Ground-state positivity for five Pauli strings on three qubits

Each site has a spin ½ with Pauli matrices X, Y, Z, and a string is a product of these. Without a trial state, bound ⟨O⟩ from below in every ground state, for
  (a) H = 2X₁Z₂ − 2Y₁X₃ − 2X₁Z₃ − Z₂Z₃ + 2Z₁X₂Z₃
    O = −Z₁X₂Z₃
  (b) H = X₁Z₂ + 3Y₁X₃ − 3X₁Z₃ + 3Z₂Z₃ + Z₁X₂Z₃
    O = −Z₁X₂Z₃
  (c) H = −X₁Z₂ + Y₁X₃ + X₁Z₃ + Z₂Z₃ − 2Z₁X₂Z₃
    O = X₁Z₂

Lower bounds are rounded down. Percentages come from the rounded numbers as printed.

(a) No operator A can lower a ground state's energy E₀, so ⟨A†[H, A]⟩ = ⟨A†(H − E₀)A⟩ ≥ 0. Write Re for the Hermitian part. A commutator with H has mean 0 in any eigenstate. Take
  A₁ = 5Y₂ − 3iZ₁Z₂Z₃ + X₁Y₂Z₃ + 2iX₂Z₃
    [H, A₁] = −18iX₁X₂ − 12Y₁Z₃ + 6iX₂Z₃ − 8X₁Y₂Z₃ − 8Y₁X₂Y₃ + 12Y₁Z₂ − 8Y₂ + 20iZ₁Z₂Z₃
    Re(A₁†[H, A₁]) = −96 − 136X₁Z₂ − 138Y₁Y₂Z₃ − 4Z₂Z₃ − 48X₁Z₃ + 16Y₁X₃ − 136Z₁X₂Z₃ − 24X₁Y₂X₃
  A₂ = 3X₃ − 7iZ₁X₂Y₃ − X₁Z₂X₃ − 3iX₁Y₃
    [H, A₂] = 6X₁Z₂X₃ − 4iY₁Y₂Y₃ − 16X₃ − 2iZ₂Y₃ − 4iZ₁Z₂ − 10iX₁Y₃ + 12iZ₁X₂Y₃
    Re(A₂†[H, A₂]) = −108 + 68X₁Z₂ + 66Y₁Y₂Z₃ + 14Z₂Z₃ + 4Y₁X₃ − 20X₁Z₃ − 152Z₁X₂Z₃
  i[H, Y₁X₂]/2 = 2Z₁X₂Z₃ + Y₁Y₂Z₃ + 2X₁Z₃, whose mean is 0
  i[H, Z₁Y₂]/2 = 2X₁Y₂X₃ − 2Y₁Y₂Z₃ − Z₁X₂Z₃ − 2Z₂Z₃, whose mean is 0
Let W = 2Re(A₁†[H, A₁]) + 4Re(A₂†[H, A₂]) + 89(i[H, Y₁X₂]/2) + 24(i[H, Z₁Y₂]/2), and compare it with O term by term:
operator | coefficient in W | in 726·O
Z₁X₂Z₃ | 2·(−136) + 4·(−152) + 89·2 + 24·(−1) = −726 | −726
X₁Z₂ | 2·(−136) + 4·68 = 0 | 0
Y₁Y₂Z₃ | 2·(−138) + 4·66 + 89 + 24·(−2) = 29 | 0
Z₂Z₃ | 2·(−4) + 4·14 + 24·(−2) = 0 | 0
X₁Z₃ | 2·(−48) + 4·(−20) + 89·2 = 2 | 0
Y₁X₃ | 2·16 + 4·4 = 48 | 0
X₁Y₂X₃ | 2·(−24) + 24·2 = 0 | 0
1 | 2·(−96) + 4·(−108) = −624 | 0
So 726·O = W + 624 − 29Y₁Y₂Z₃ − 2X₁Z₃ − 48Y₁X₃. As ⟨W⟩ ≥ 0 and no string's mean exceeds 1 in size, ⟨O⟩ ≥ (624 − 29 − 2 − 48)/726 = 545/726 ≥ 0.7506.

Numerically (uncertified) the least mean is 0.820, of which the bound proves 92%.

(b) Take
  A₁ = Y₁ − 2iZ₁Z₂ + iZ₁Z₃ − 2Y₁Z₂Z₃
    [H, A₁] = 14iZ₁Z₂ − 10Y₁ + 14Y₁Z₂Z₃ − 10iZ₁Z₃ + 12X₁Z₂X₃ + 12iZ₂Y₃ − 2iX₁X₂Z₃ − 4Y₂Z₃
    Re(A₁†[H, A₁]) = −76 − 68X₁Z₂ + 68Z₂Z₃ + 76X₁Z₃ − 48Y₁X₃ − 48Z₁Y₃ − 10Z₁X₂Z₃ − 8Y₁Y₂Z₃
  A₂ = Z₁Z₂Z₃ + 2X₁X₂ − 4iY₁Y₂X₃ − 2iX₁Y₂Z₃
    [H, A₂] = 2iY₁Z₃ + 2iY₂ − 12iZ₁X₂X₃ − 4X₂Z₃ + 8X₁Z₂Y₃ + 6iY₁Z₂ + 12iX₁Y₂Z₃ − 12X₁X₂
    Re(A₂†[H, A₂]) = −48 + 38X₁Z₂ − 22Z₁X₂Z₃ − 24Y₁X₃ − 6X₁Z₃ − 48Z₂Z₃ + 12Y₁Y₂Z₃ + 48Z₁Y₃
  A₃ = 8Z₁X₂Y₃ − iY₁ + X₁Y₃
    [H, A₃] = 2Z₁Z₂ − 2X₁X₂Z₃ − 10iX₃ − 6iX₁Z₂X₃ − 6Z₁Z₃
    Re(A₃†[H, A₃]) = −2X₁Z₂ + 20Y₁X₃ − 82Z₁X₂Z₃ − 4X₁Z₃ − 6Z₂Z₃ − 48Y₁Y₂Z₃
  i[H, Y₁X₂]/2 = 3Z₁X₂Z₃ − 3Y₁Y₂Z₃ + X₁Z₃, whose mean is 0
Let W = 2Re(A₁†[H, A₁]) + 2Re(A₂†[H, A₂]) + 7Re(A₃†[H, A₃]) − 109(i[H, Y₁X₂]/2):
operator | in W | in 965·O
Z₁X₂Z₃ | 2·(−10) + 2·(−22) + 7·(−82) − 109·3 = −965 | −965
X₁Z₂ | 2·(−68) + 2·38 + 7·(−2) = −74 | 0
Z₂Z₃ | 2·68 + 2·(−48) + 7·(−6) = −2 | 0
X₁Z₃ | 2·76 + 2·(−6) + 7·(−4) − 109 = 3 | 0
Y₁X₃ | 2·(−48) + 2·(−24) + 7·20 = −4 | 0
Z₁Y₃ | 2·(−48) + 2·48 = 0 | 0
Y₁Y₂Z₃ | 2·(−8) + 2·12 + 7·(−48) − 109·(−3) = −1 | 0
1 | 2·(−76) + 2·(−48) = −248 | 0
So 965·O = W + 248 + 74X₁Z₂ + 2Z₂Z₃ − 3X₁Z₃ + 4Y₁X₃ + Y₁Y₂Z₃. Thus ⟨O⟩ ≥ (248 − 74 − 2 − 3 − 4 − 1)/965 = 164/965 ≥ 0.1699.

Numerically the least mean is 0.203, of which the bound proves 84%.

(c) Take
  A₁ = 11Y₁Z₂ − 2X₁X₃ − Y₁Z₃ − 8iZ₁Z₂Z₃ + 5iX₂Z₃
    [H, A₁] = −20iZ₁ + 24iZ₁Z₂Z₃ + 16Y₁Z₃ + 10X₁Y₂Z₃ − 2iY₃ − 4iX₁Z₂Y₃ + 10Y₁X₂Y₃ − 16Y₁Z₂ − 4iX₁X₂ + 22Y₂
    Re(A₁†[H, A₁]) = −384 + 422X₁Z₂ + 24Y₁X₃ − 436X₁Z₃ + 454Z₂Z₃ − 10Z₁X₂Z₃ − 76Z₁Y₃ + 56X₁Y₂X₃ + 26Y₁Y₂Z₃
  A₂ = X₁X₂ − iY₁Y₂X₃ − 6iX₁Y₂Z₃ − 5X₂Z₃
    [H, A₂] = −12iY₂ + 12X₂Z₃ + 12iX₁Y₂Z₃ + 10iY₁X₂Y₃ − 12X₁X₂ − 4iY₁Z₃ − 4X₁Z₂Y₃ − 2iZ₁X₂X₃
    Re(A₂†[H, A₂]) = −144 + 146X₁Z₂ − 40Y₁X₃ + 144X₁Z₃ − 154Z₂Z₃ − 8Z₁Y₃ + 8Z₁X₂Z₃ − 20X₁Y₂X₃
  i[H, Z₁Z₂X₃]/2 = −Y₁X₃ − X₁Z₂ − Z₁Y₃, whose mean is 0
Let W = Re(A₁†[H, A₁]) + 3Re(A₂†[H, A₂]) − 100(i[H, Z₁Z₂X₃]/2):
operator | in W | in 960·O
X₁Z₂ | 422 + 3·146 − 100·(−1) = 960 | 960
Y₁X₃ | 24 + 3·(−40) − 100·(−1) = 4 | 0
X₁Z₃ | −436 + 3·144 = −4 | 0
Z₂Z₃ | 454 + 3·(−154) = −8 | 0
Z₁X₂Z₃ | −10 + 3·8 = 14 | 0
Z₁Y₃ | −76 + 3·(−8) − 100·(−1) = 0 | 0
X₁Y₂X₃ | 56 + 3·(−20) = −4 | 0
Y₁Y₂Z₃ | 26 | 0
1 | −384 + 3·(−144) = −816 | 0
So 960·O = W + 816 − 4Y₁X₃ + 4X₁Z₃ + 8Z₂Z₃ − 14Z₁X₂Z₃ + 4X₁Y₂X₃ − 26Y₁Y₂Z₃. Thus ⟨O⟩ ≥ (816 − 4 − 4 − 8 − 14 − 4 − 26)/960 = 0.7875.

Numerically the least mean is 0.833, of which the bound proves 95%.